A Delsarte–Yudin test of a cyclic code of length 21 and dimension 6 over GF(2) as a ground state of 1/(r² + 1)² on S²⁰

N = 64 classical particles lie on the unit sphere in ℝ²¹, and r is the chord between two. The energy E sums 1/(r² + 1)² over all 2016 pairs, and E₀ is its minimum. The candidate is the sequences of length 21 over GF(2) that obey the linear recurrence with characteristic polynomial z⁶ + z⁵ + z² + 1, with each symbol replaced by ±1 and the whole vector normalized.

Bounds are rounded outwards (lower ones down, upper ones up). Unlike other decimals, differences from a bound (also as percentages) use its printed value, and shares of the slack are rounded so that they add up.

Words that differ in w places have the inner product 1 − (2/21)w. The code is linear, and listing it gives each word's partners as 3 at w = 7, 7 at w = 9, 21 at w = 10, 21 at w = 11, 7 at w = 12, 3 at w = 14, 1 at w = 21.

With t = x·y = 1 − r²/2, a pair has f(t) = 1/(3 − 2t)². The zonal polynomials of S²⁰ are P₁ = t, P₂ = (21t² − 1)/20, P₃ = (23t³ − 3t)/20, P₄ = (575t⁴ − 138t² + 3)/440, … Decimals are calculated from unrounded values, and then rounded.
t | partners n | f | P₂ | P₃ | P₄
−1 | 1 | 1/25 | 1 | −1 | 1
−1/3 | 3 | 9/121 | 1/15 | 1/135 | −53/4455
−1/7 | 7 | 49/529 | −1/35 | 31/1715 | 127/132055
−1/21 | 21 | 441/4225 | −1/21 | 65/9261 | 1189/194481
1/21 | 21 | 441/3721 | −1/21 | −65/9261 | 1189/194481
1/7 | 7 | 49/361 | −1/35 | −31/1715 | 127/132055
1/3 | 3 | 9/49 | 1/15 | −1/135 | −53/4455
So E/N = ½ Σ n f = 3.54675. The candidate's structure factors S_k = 1 + Σ n P_k are S₁ = 0, S₂ = 0, S₃ = 0, S₄ = 32000/14553, so it's a 3-design. Any configuration's S_k are sums of squares, and for h = Σ c_k P_k,
2E/N = 64c₀ − h(1) + Σ n (f − h) + Σ_(k≥1) c_k S_k.
A bound needs h ≤ f and c₁, c₂, … ≥ 0.

In an ideal 3-design, the 63 partners would have Σt = −1, Σt² = 43/21, Σt³ = −1. Gauss quadrature puts them at the roots of 441t² + 210t − 11, with weights 7, 56. The divided differences of f at −11/21, −11/21, 1/21, 1/21 are
order 0: 441/7225, 441/7225, 441/3721, 441/3721
order 1: 37044/614125, 0.100587, 37044/226981
order 2: 0.0704679, 0.109578
order 3: 0.0684421
Newton's products expand as
t + 11/21 = 11/21 + P₁
(t + 11/21)² = 142/441 + (22/21) P₁ + (20/21) P₂
(t + 11/21)²(t − 1/21) = 320/9261 + (400/1127) P₁ + (20/21) P₂ + (20/23) P₃
So h = 0.117689 + 0.158435 P₁ + 0.132295 P₂ + 0.0595148 P₃. The slack f − h = (777924/139394706625)(t + 11/21)²(t − 1/21)²(23581 − 12264t)/(3/2 − t)² is nonnegative on [−1, 1). Hence E₀/N ≥ (64c₀ − h(1))/2 ≈ (64 × 0.117689 − 0.46793)/2, and
3.5320 ≤ E₀/N ≤ 3.5468.

These bounds differ by 0.0148, which is 7.4% of the 0.200 saved over random positions. Of the slack, 27.2% comes from t = −1, 2.5% from t = −1/3, 6.6% from t = −1/7, 8.3% from t = −1/21, 6.3% from t = 1/7 and 49.1% from t = 1/3. The candidate is not a ground state: numerical descent reaches a verified E/N ≤ 3.5392, which is below the candidate's E/N by 0.00755, or 51% of the gap. So 3.5320 ≤ E₀/N ≤ 3.5392.

Lower degrees give 3.42 (degree 1, contacts at −0.016) and 3.505 (degree 2, contacts at −1, 0.017).